3 spin-polarized fermions with Coulomb and linear forces in 2D

In the 2D continuum (ħ = 1), 3 spin-polarized fermions have H = Σ pᵢ²/2 + Σ (−1/rᵢⱼ + 2rᵢⱼ), with 3 pairs. Bound the lowest energy E at zero total momentum.

Final and intermediate bounds are rounded outwards (lower ones down, upper ones up), with their coefficients rounded in the safe direction. Gaps come from the printed numbers.

1. Hall and Post's identity. At zero total momentum Σ pᵢ² = Σ (pᵢ − pⱼ)²/3, so H is 2/3 of a sum over pairs of h = −∇² − 3/(2r) + 3r. All 3 pairs are odd in r.

2. A Coulomb envelope. Positive powers of r are convex in 1/r, so they lie above their tangents, and −∇² − g/r ≥ −g²/(2ℓ + 1)² at angular momentum ℓ.
Touching at r = 1, h ≥ −∇² + 6 − 4.5/r ≥ 6 − 4.5²/9 = 3.75 for odd pairs.
So E ≥ 2·3.75 = 7.5.

3. Local energies. If φu > 0 and Q = r(h − ε)(φu)/φ ≥ 0, then h ≥ ε at that angular momentum, by Barta's inequality. The polynomial u is the series solution of Q = 0, cut off and rounded down.
Odd pairs are lowest at ℓ = 1.
ε = 4.0, φ = r·exp(−2r): Q = −ru″ − (3 − 4r)u′ + (4.5 − 8r + 3r²)u.
Then u = 1 + 1.5r gives Q ≥ 4.75r − 9r² + 4.5r³ ≥ 0, as 9² ≤ 4·4.75·4.5.
ε = 4.28, φ = r·exp(−2.5r): Q = −ru″ − (3 − 5r)u′ + (6 − 10.53r + 3r²)u.
Then u = 1 + 2r + 1.43r² gives Q ≥ 0.03r + 4.82r² − 9.058r³ + 4.29r⁴ ≥ 0, as 9.058² ≤ 4·4.82·4.29.
ε = 4.38, φ = r·exp(−3r): Q = −ru″ − (3 − 6r)u′ + (7.5 − 13.38r + 3r²)u.
Then u = 1 + 2.5r + 2.54r² + 1.27r³ gives Q ≥ 0.05r + 0.03r² + 5.899r³ − 9.373r⁴ + 3.81r⁵ ≥ 0, as 9.373² ≤ 4·5.899·3.81.
ε = 4.46, φ = r·exp(−3.4r): Q = −ru″ − (3 − 6.8r)u′ + (8.7 − 16.02r + 3r²)u.
Then u = 1 + 2.9r + 3.616r² + 2.478r³ + 0.9533r⁴ gives Q ≥ 0.002r + 0.0088r² + 0.00228r³ + 5.3739r⁴ − 7.8379r⁵ + 2.8599r⁶ ≥ 0, as 7.8379² ≤ 4·5.3739·2.8599.
The first polynomial gives E ≥ 2·4.0 = 8, and the last E ≥ 2·4.46 = 8.92.

4. A trial state. Fill the unit oscillator's orbitals, labelled by right and left circular quanta: (0,0) (1,0) (0,1) for all spins parallel. The pair distribution follows from the form factors ⟨a|e^(ik·r)|b⟩, quoted without e^(−x/2), where x = k²/2. Each mode contributes the Laguerre polynomial Lₙ(y) on the diagonal, and the squared modulus (m!/n!)y^(n−m)[Lₘ^(n−m)(y)]² between m < n quanta, with y = x/2. The squared form factors between different orbitals are x/2 for (0,0)(1,0), (0,0)(0,1); x²/4 for (1,0)(0,1).
The diagonal form factors sum to 3 − x, whose square is 9 − 6x + x².
Exchange removes the sum of all squared moduli, 3 + x².
Halving the rest, Σ⟨e^(ik·rᵢⱼ)⟩ = (3 − 3x)e^(−x). By Fourier transformation, xʲe^(−x) adds to ⟨rˢ⟩ the Gaussian's value times (−s/2)(1 − s/2)…(j − 1 − s/2).
In Σ⟨1/rᵢⱼ⟩ the powers of x count as 1, 1/2 times √(π/2), which gives (3 − 3/2)·√(π/2) ≥ 1.8799.
In Σ⟨rᵢⱼ⟩ the powers of x count as 1, −1/2 times √(π/2), which gives (3 + 3/2)·√(π/2) ≤ 5.6400.
No particle can lose a quantum, so the centre of mass is in its ground state, and the relative motion has the oscillator energy 2 + 2 = 4, half of it kinetic.

5. The upper bound. Stretching that state by t gives ⟨H⟩ ≤ 2/t² − 1.8799/t + 11.28t. At t = 0.63, E ≤ 9.162.

Result: 8.92 ≤ E ≤ 9.162. Relative to the trial state's kinetic energy, 2/0.63² ≈ 5.04, the gaps are 33.0% (Coulomb envelope), 23.1% (first polynomial) and 4.8% (last polynomial). The pair's numerical solution, which guided each ε, would give 9.045 (uncertified).

Second case. 3 spin-polarized fermions have H = Σ pᵢ²/2 + Σ (−1/rᵢⱼ + 5rᵢⱼ), with 3 pairs.

1. Hall and Post's identity. At zero total momentum Σ pᵢ² = Σ (pᵢ − pⱼ)²/3, so H is 2/3 of a sum over pairs of h = −∇² − 3/(2r) + 15r/2. All 3 pairs are odd in r.

2. A Coulomb envelope.
Touching at r = 0.76, h ≥ −∇² + 11.4 − 5.832/r ≥ 11.4 − 5.832²/9 ≥ 7.620 for odd pairs.
So E ≥ 2·7.620 = 15.24.

3. Local energies.
Odd pairs are lowest at ℓ = 1.
ε = 8.2, φ = r·exp(−2.6r): Q = −ru″ − (3 − 5.2r)u′ + (6.3 − 14.96r + 7.5r²)u.
Then u = 1 + 2.1r gives Q ≥ 9.19r − 24.0r² + 15.7r³ ≥ 0, as 24.0² ≤ 4·9.19·15.7.
ε = 8.5, φ = r·exp(−3.3r): Q = −ru″ − (3 − 6.6r)u′ + (8.4 − 19.39r + 7.5r²)u.
Then u = 1 + 2.8r + 2.8r² gives Q ≥ 0.21r + 13.6r² − 33.3r³ + 21r⁴ ≥ 0, as 33.3² ≤ 4·13.6·21.
ε = 8.80, φ = r·exp(−4r): Q = −ru″ − (3 − 8r)u′ + (10.5 − 24.8r + 7.5r²)u.
Then u = 1 + 3.5r + 4.99r² + 3.52r³ gives Q ≥ 0.03r + 0.135r² + 23.93r³ − 49.88r⁴ + 26.4r⁵ ≥ 0, as 49.88² ≤ 4·23.93·26.4.
ε = 8.91, φ = r·exp(−4.4r): Q = −ru″ − (3 − 8.8r)u′ + (11.7 − 28.27r + 7.5r²)u.
Then u = 1 + 3.9r + 6.46r² + 5.76r³ + 2.75r⁴ gives Q ≥ 0.125r² + 0.0818r³ + 14.58r⁴ − 34.55r⁵ + 20.62r⁶ ≥ 0, as 34.55² ≤ 4·14.58·20.62.
The first polynomial gives E ≥ 2·8.2 = 16.4, and the last E ≥ 2·8.91 = 17.82.

4. A trial state. As in the last case.

5. The upper bound. Stretching that state by t gives ⟨H⟩ ≤ 2/t² − 1.8799/t + 28.2t. At t = 0.48, E ≤ 18.31.

Result: 17.82 ≤ E ≤ 18.31. Relative to the trial state's kinetic energy, 2/0.48² ≈ 8.68, the gaps are 35.4% (Coulomb envelope), 22.0% (first polynomial) and 5.6% (last polynomial). The pair's numerical solution would give 18.14 (uncertified).

Third case. 3 spin-polarized fermions have H = Σ pᵢ²/2 + Σ (−1/rᵢⱼ + 12rᵢⱼ), with 3 pairs.

1. Hall and Post's identity. At zero total momentum Σ pᵢ² = Σ (pᵢ − pⱼ)²/3, so H is 2/3 of a sum over pairs of h = −∇² − 3/(2r) + 18r. All 3 pairs are odd in r.

2. A Coulomb envelope.
Touching at r = 0.6, h ≥ −∇² + 21.6 − 7.98/r ≥ 21.6 − 7.98²/9 ≥ 14.524 for odd pairs.
So E ≥ 2·14.524 ≥ 29.04.

3. Local energies.
Odd pairs are lowest at ℓ = 1.
ε = 15.4, φ = r·exp(−3.3r): Q = −ru″ − (3 − 6.6r)u′ + (8.4 − 26.29r + 18r²)u.
Then u = 1 + 2.8r gives Q ≥ 15.7r − 55.7r² + 50.4r³ ≥ 0, as 55.7² ≤ 4·15.7·50.4.
ε = 16.1, φ = r·exp(−4.2r): Q = −ru″ − (3 − 8.4r)u′ + (11.1 − 33.74r + 18r²)u.
Then u = 1 + 3.7r + 4.8r² gives Q ≥ 0.01r + 27.0r² − 95.4r³ + 86.4r⁴ ≥ 0, as 95.4² ≤ 4·27.0·86.4.
ε = 16.7, φ = r·exp(−5.2r): Q = −ru″ − (3 − 10.4r)u′ + (14.1 − 43.74r + 18r²)u.
Then u = 1 + 4.7r + 8.92r² + 8.24r³ gives Q ≥ 0.05r + 0.13r² + 67.71r³ − 199.9r⁴ + 148.3r⁵ ≥ 0, as 199.9² ≤ 4·67.71·148.3.
ε = 17.07, φ = r·exp(−7r): Q = −ru″ − (3 − 14r)u′ + (19.5 − 66.07r + 18r²)u.
Then u = 1 + 6.5r + 18.96r² + 32.60r³ + 36.21r⁴ + 26.32r⁵ + 11.45r⁶ gives Q ≥ 0.145r² + 0.1728r³ + 0.053r⁴ + 0.4453r⁵ + 97.892r⁶ − 282.75r⁷ + 206.1r⁸ ≥ 0, as 282.75² ≤ 4·97.892·206.1.
The first polynomial gives E ≥ 2·15.4 = 30.8, and the last E ≥ 2·17.07 = 34.14.

4. A trial state. As in the last case.

5. The upper bound. Stretching that state by t gives ⟨H⟩ ≤ 2/t² − 1.8799/t + 67.68t. At t = 0.37, E ≤ 34.57.

Result: 34.14 ≤ E ≤ 34.57. Relative to the trial state's kinetic energy, 2/0.37² ≈ 14.6, the gaps are 37.9% (Coulomb envelope), 25.8% (first polynomial) and 2.9% (last polynomial). The pair's numerical solution would give 34.34 (uncertified).